Two-electron density-matrix bounds for doublet VCH₃⁺, (5e, 7o)

The model geometry, chosen for the doublet, is Cs, with these bond lengths in Å: V–C 1.96; C–H1, C–H3 1.12; C–H2 1.10. Angles: H1–C–H2 110°, H1–C–H3 109°, H2–C–V 120°. H is the Coulomb Hamiltonian of 5 electrons in the 7 natural orbitals of a ²A″ CASSCF/def2-SVP solution, with 13 inner orbitals (10 a′, 3 a″) kept full. This finite model is defined by its integrals in double precision, and its lower bounds say nothing about the continuum.

Orbitals (Cs labels; main atomic weights):
1 (a′): σ(V–C); C 2p 53%, V 3d 36%
2 (a′): on V; V 3d 64%, V 4s 29%
3 (a″): V 3d
4 (a′): on V; V 3d 71%, V 4s 23%
5 (a′), 6 (a″): V 3d
7 (a′): σ*(V–C); V 4s 34%, V 3d 26%, C 2p 25%

The determinant Φ with occupations |2210000⟩ and unpaired spins up lies at −981.9559 hartree. E is H's lowest doublet eigenvalue, in millihartree (mEh) from there, and −E will be called the correlation energy. How closely does each positivity condition bound E, and what does it forbid?

Energy bounds are rounded outwards (lower ones down, upper ones up). The gaps and percentages that follow come from the printed numbers, and are rounded down where marked ≥.

⟨H⟩ is linear in the one- and two-electron density matrices (the moments), so its minimum under conditions that every state obeys is a lower bound, here certified in interval arithmetic. The minimizing moments are called the optimum. With annihilators a, occupations n = a†a and their total N, ⟨B†B⟩ ≥ 0 for any linear combination B of monomials aa (D), a†a† (Q) or a†a (G). For aaa (T1) or a†aa (T2), the three-electron terms cancel in ⟨B†B + BB†⟩ ≥ 0. With S_z = S = 1/2, the sum rules are ⟨X(N↑ − 3)⟩ = ⟨X(N↓ − 2)⟩ = ⟨XS₊⟩ = 0 for X = 1 or a†a. They fix 3 ↑↑, 6 ↑↓ and 1 ↓↓ electron pairs, and 6, 20 and 10 hole pairs. The 923 distinct moments fill blocks of these sizes.
operators | A′ | A″
D, Q, ΔS_z = 0 | 29 | 20
D, Q, ΔS_z = ±1 | 11 | 10
G, ΔS_z = 0 | 58 | 40
G, ΔS_z = ±1 | 29 | 20
T1, ΔS_z = ±1/2 | 75 | 72
T1, ΔS_z = ±3/2 | 15 | 20
T2, ΔS_z = ±1/2 | 260 | 230
T2, ΔS_z = ±3/2 | 75 | 72

H couples Φ by V = 28 mEh to a function with occupations |2111000⟩ that lies Δ = 32 above it, so those two alone reach about Δ/2 − √(V² + Δ²/4) = −16. Full CI (240 ²A″ functions) gives a state Ψ with the leading weights |2210000⟩ 0.399, |2111000⟩ 0.160, |2012000⟩ 0.146, |2100110⟩ 0.093, |2001110⟩ 0.059, |2010200⟩ 0.017 and occupations 1.872, 1.157, 0.831, 0.587, 0.253, 0.202, 0.098. With such a weight, Φ may lie well above the Hartree–Fock determinant, which would make relative gaps look smaller. Another doublet lies only about 1.0 mEh higher, so an optimum may resemble a mixture of states more than Ψ. Ψ proves E ≤ −92.970 and is numerically exact, so a lower bound's gap to that is its own slack. Among cheaper upper bounds, CISD (73 functions) gives −75.0, CISDT (170 functions) gives −84.6 and CISDTQ (231 functions) gives −91.67, with excitations counted by orbital occupations.

In the ladder, Pauli caps each spin orbital at one electron. An eigenvalue is the least value of a condition's mean square over B with coefficients of norm 1, and the last column has those below −10⁻⁵ of the next two conditions, at each optimum.
conditions | E ≥ | gap | gap over −E | seconds | eigenvalues
D | −1059 | 966.03 | 1039% | 0.3 | Q −1.5, G −3.8
D+Pauli | −833 | 740.03 | 796% | 0.3 | Q −1.0, G −2.5
DQ | −325 | 232.03 | 250% | 0.3 | G −0.93, T1 −0.45
DG | −122.5 | 29.53 | 32% | 0.4 | Q −0.047, T1 −0.087
DQG | −119.4 | 26.43 | 28% | 0.4 | T1 −0.061, T2 −0.13
DQG+T1 | −111.30 | 18.33 | 20% | 0.8 | T2 −0.089
DQG+T2 | −95.05 | 2.08 | 2.2% | 5.7 | T1 −0.0028
DQG+T1+T2 | −94.817 | 1.847 | 2.0% | 6.4 | –

D alone lets orbital 3 [V 3d] hold 2.21 electrons, and Pauli closes 23% of the D gap.

The D+Pauli optimum violates Q, for example on orbital 1 [σ(V–C)]. For B = a†₁↑a†₁↓, B†B = (1−n₁↑)(1−n₁↓) = 1 − n₁↑ − n₁↓ + n₁↑n₁↓ has the mean 0.049 in Ψ, but −0.612 in that optimum. In all, Q closes 69% of the D+Pauli gap. Imposing this inequality alone gives E ≥ −785, or 9.4% of the gain from Q.

The DQ optimum violates G, for example on orbitals 1 [σ(V–C)], 3 [V 3d] and 7 [σ*(V–C)]. Take B₁ = a†₇↑a₃↑ and B₂ = a†₁↑a₃↑.
rounded mean of | Ψ | DQ
B₁†B₁ = n₃↑(1−n₇↑) = n₃↑ − n₃↑n₇↑ | 0.685 | 0.369
B₂†B₂ = (1−n₁↑)n₃↑ = n₃↑ − n₁↑n₃↑ | 0.046 | −0.030
B₁†B₂ = −n₃↑a†₁↑a₇↑ | −0.014 | 0.256
The last column's −0.030 for B₂ is already impossible, and the cross term makes it worse. For B = B₁ − 2B₂, ⟨B†B⟩ = 0.369 − 4×0.030 − 4×0.256 = −0.775, against 0.925 in Ψ. In all, G closes 89% of the DQ gap. Imposing this 2×2 block alone gains next to nothing. All of G on these 3 orbitals gives E ≥ −323, or 1.0% of the gain from G.

The DG optimum violates Q, for example on orbitals 1 [σ(V–C)], 2 [on V] and 7 [σ*(V–C)]. Take B₁ = a†₇↑a†₇↓, B₂ = a†₁↓a†₂↑ and B₃ = a†₁↑a†₁↓.
rounded mean of | Ψ | DG
B₁†B₁ = (1−n₇↑)(1−n₇↓) = 1 − n₇↑ − n₇↓ + n₇↑n₇↓ | 0.939 | 0.930
B₂†B₂ = (1−n₁↓)(1−n₂↑) = 1 − n₁↓ − n₂↑ + n₁↓n₂↑ | 0.027 | 0.067
B₃†B₃ = (1−n₁↑)(1−n₁↓) = 1 − n₁↑ − n₁↓ + n₁↑n₁↓ | 0.049 | 0.046
B₁†B₂ = a₇↓a₇↑a†₁↓a†₂↑ = a†₁↓a†₂↑a₇↓a₇↑ | −0.017 | −0.010
B₁†B₃ = a₇↓a₇↑a†₁↑a†₁↓ = a†₁↑a†₁↓a₇↓a₇↑ | −0.178 | −0.187
B₂†B₃ = (1 − n₁↓)a†₁↑a₂↑ | 0.005 | 0.033
For B = B₁ − 2B₂ + 5B₃, the last column gives ⟨B†B⟩ = 0.930 + 4×0.067 + 25×0.046 + 4×0.010 − 10×0.187 − 20×0.033 = −0.142, against 0.460 in Ψ. In all, Q closes 10% of the DG gap. Imposing this 3×3 block alone gains next to nothing. All of Q on these 3 orbitals gives E ≥ −121.7, or 26% of the gain from Q.

The DQG optimum violates T1, for example on orbitals 2 [on V], 3 [V 3d], 4 [on V] and 5, 6 [V 3d]. Take B₁ = a₅↑a₄↑a₂↑, B₂ = a₆↑a₃↑a₂↑ and B₃ = a₆↑a₅↑a₃↑ (braces are anticommutators).
rounded mean of | Ψ | DQG
{B₁†, B₁} = n₂↑n₄↑n₅↑ + (1−n₂↑)(1−n₄↑)(1−n₅↑) = 1 − n₂↑ − n₄↑ − n₅↑ + n₂↑n₄↑ + n₂↑n₅↑ + n₄↑n₅↑ | 0.018 | 0.110
{B₂†, B₂} = n₂↑n₃↑n₆↑ + (1−n₂↑)(1−n₃↑)(1−n₆↑) | 0.010 | 0.077
{B₃†, B₃} = n₃↑n₅↑n₆↑ + (1−n₃↑)(1−n₅↑)(1−n₆↑) | 0.087 | 0.025
{B₁†, B₂} = [n₂↑ + (1−n₂↑)]a†₄↑a†₅↑a₆↑a₃↑ = a†₄↑a†₅↑a₆↑a₃↑ | −0.009 | 0.064
{B₁†, B₃} = −[n₅↑ + (1−n₅↑)]a†₂↑a†₄↑a₆↑a₃↑ = −a†₂↑a†₄↑a₆↑a₃↑ | 0.032 | 0.005
{B₂†, B₃} = −[n₃↑n₆↑ − (1−n₃↑)(1−n₆↑)]a†₂↑a₅↑ = (1 − n₃↑ − n₆↑)a†₂↑a₅↑ | −0.018 | −0.045
For B = B₁ − 2B₂ − 2B₃, the last column gives ⟨B†B + BB†⟩ = 0.110 + 4×0.077 + 4×0.025 − 4×0.064 − 4×0.005 − 8×0.045 = −0.118, against 0.170 in Ψ. In all, T1 closes 31% of the DQG gap. Imposing this 3×3 block alone gains next to nothing. All of T1 on these 5 orbitals gives E ≥ −118.8, or 7.4% of the gain from T1.

The DQG optimum violates T2, for example on orbitals 2 [on V] and 5, 6 [V 3d]. Take B₁ = a†₂↓a₆↑a₅↑ and B₂ = a†₅↓a₆↑a₂↑.
rounded mean of | Ψ | DQG
{B₁†, B₁} = (1−n₂↓)n₅↑n₆↑ + n₂↓(1−n₅↑)(1−n₆↑) = n₂↓ − n₂↓n₅↑ − n₂↓n₆↑ + n₅↑n₆↑ | 0.561 | 0.303
{B₂†, B₂} = n₂↑(1−n₅↓)n₆↑ + (1−n₂↑)n₅↓(1−n₆↑) | 0.026 | 0.002
{B₁†, B₂} = −[n₆↑ + (1−n₆↑)]a†₅↑a†₅↓a₂↓a₂↑ = −a†₅↑a†₅↓a₂↓a₂↑ | 0.088 | 0.102
In the last column the cross term's size exceeds the Cauchy–Schwarz limit √(0.303×0.002) = 0.025. For B = B₁ − 2B₂, ⟨B†B + BB†⟩ = 0.303 + 4×0.002 − 4×0.102 = −0.097, against 0.313 in Ψ. In all, T2 closes 92% of the DQG gap. Imposing this 2×2 block alone gains next to nothing. All of T2 on these 3 orbitals gains next to nothing.

The DQG+T1 optimum violates T2, for example on orbitals 3 [V 3d], 4 [on V] and 5, 6 [V 3d]. Take B₁ = a†₅↓a₆↑a₃↑, B₂ = a†₆↓a₆↑a₄↑ and B₃ = a†₆↓a₅↑a₃↑.
rounded mean of | Ψ | DQG+T1
{B₁†, B₁} = n₃↑(1−n₅↓)n₆↑ + (1−n₃↑)n₅↓(1−n₆↑) = n₅↓ − n₃↑n₅↓ + n₃↑n₆↑ − n₅↓n₆↑ | 0.017 | 0.160
{B₂†, B₂} = n₄↑n₆↑(1−n₆↓) + (1−n₄↑)(1−n₆↑)n₆↓ | 0.059 | 0.121
{B₃†, B₃} = n₃↑n₅↑(1−n₆↓) + (1−n₃↑)(1−n₅↑)n₆↓ | 0.026 | 0.005
{B₁†, B₂} = −[n₆↑ + (1−n₆↑)]a†₃↑a†₆↓a₅↓a₄↑ = −a†₃↑a†₆↓a₅↓a₄↑ | 0.004 | −0.048
{B₁†, B₃} = −[n₃↑ + (1−n₃↑)]a†₆↑a†₆↓a₅↓a₅↑ = −a†₆↑a†₆↓a₅↓a₅↑ | 0.003 | 0.041
{B₂†, B₃} = [(1−n₆↓) + n₆↓]a†₄↑a†₆↑a₅↑a₃↑ = a†₄↑a†₆↑a₅↑a₃↑ | 0.023 | 0.036
For B = B₁ + B₂ − 2B₃, the last column gives ⟨B†B + BB†⟩ = 0.160 + 0.121 + 4×0.005 − 2×0.048 − 4×0.041 − 4×0.036 = −0.103, against 0.084 in Ψ. In all, T2 closes 90% of the DQG+T1 gap. Imposing this 3×3 block alone gives E ≥ −111.24, or 0.4% of the gain from T2. All of T2 on these 4 orbitals gives E ≥ −110.90, or 2.4% of that gain.

The optima's moments, here and above, are uncertified. In this selection, n with no arrow counts both spins, and S is an orbital's spin.
rounded mean of | Ψ | DQG+T1+T2 | DQG+T1 | DQG | DQ
n₁ | 1.872 | 1.850 | 1.792 | 1.789 | 1.372
n₂ | 1.157 | 1.155 | 0.910 | 0.961 | 0.921
n₃ | 0.831 | 0.786 | 0.657 | 0.673 | 0.712
n₄ | 0.587 | 0.558 | 0.551 | 0.495 | 0.684
n₅ | 0.253 | 0.330 | 0.523 | 0.556 | 0.375
n₆ | 0.202 | 0.216 | 0.448 | 0.399 | 0.443
n₇ | 0.098 | 0.105 | 0.118 | 0.127 | 0.492
a†₄↑a†₄↓a₂↓a₂↑ | −0.252 | −0.236 | −0.128 | −0.119 | −0.159
a†₇↑a†₇↓a₁↓a₁↑ | −0.178 | −0.175 | −0.181 | −0.199 | −0.194
a†₅↑a†₅↓a₂↓a₂↑ | −0.088 | −0.078 | −0.095 | −0.102 | −0.119
S₂·S₃ | −0.127 | −0.108 | −0.054 | −0.082 | 0.037
S₂·S₆ | −0.065 | −0.062 | −0.054 | −0.041 | −0.080

So −94.817 ≤ E ≤ −92.970. CISD provably holds at least 75.0/119.4 ≥ 62.8% of the correlation energy by DQG, and 75.0/94.817 ≥ 79.0% by DQG+T1+T2.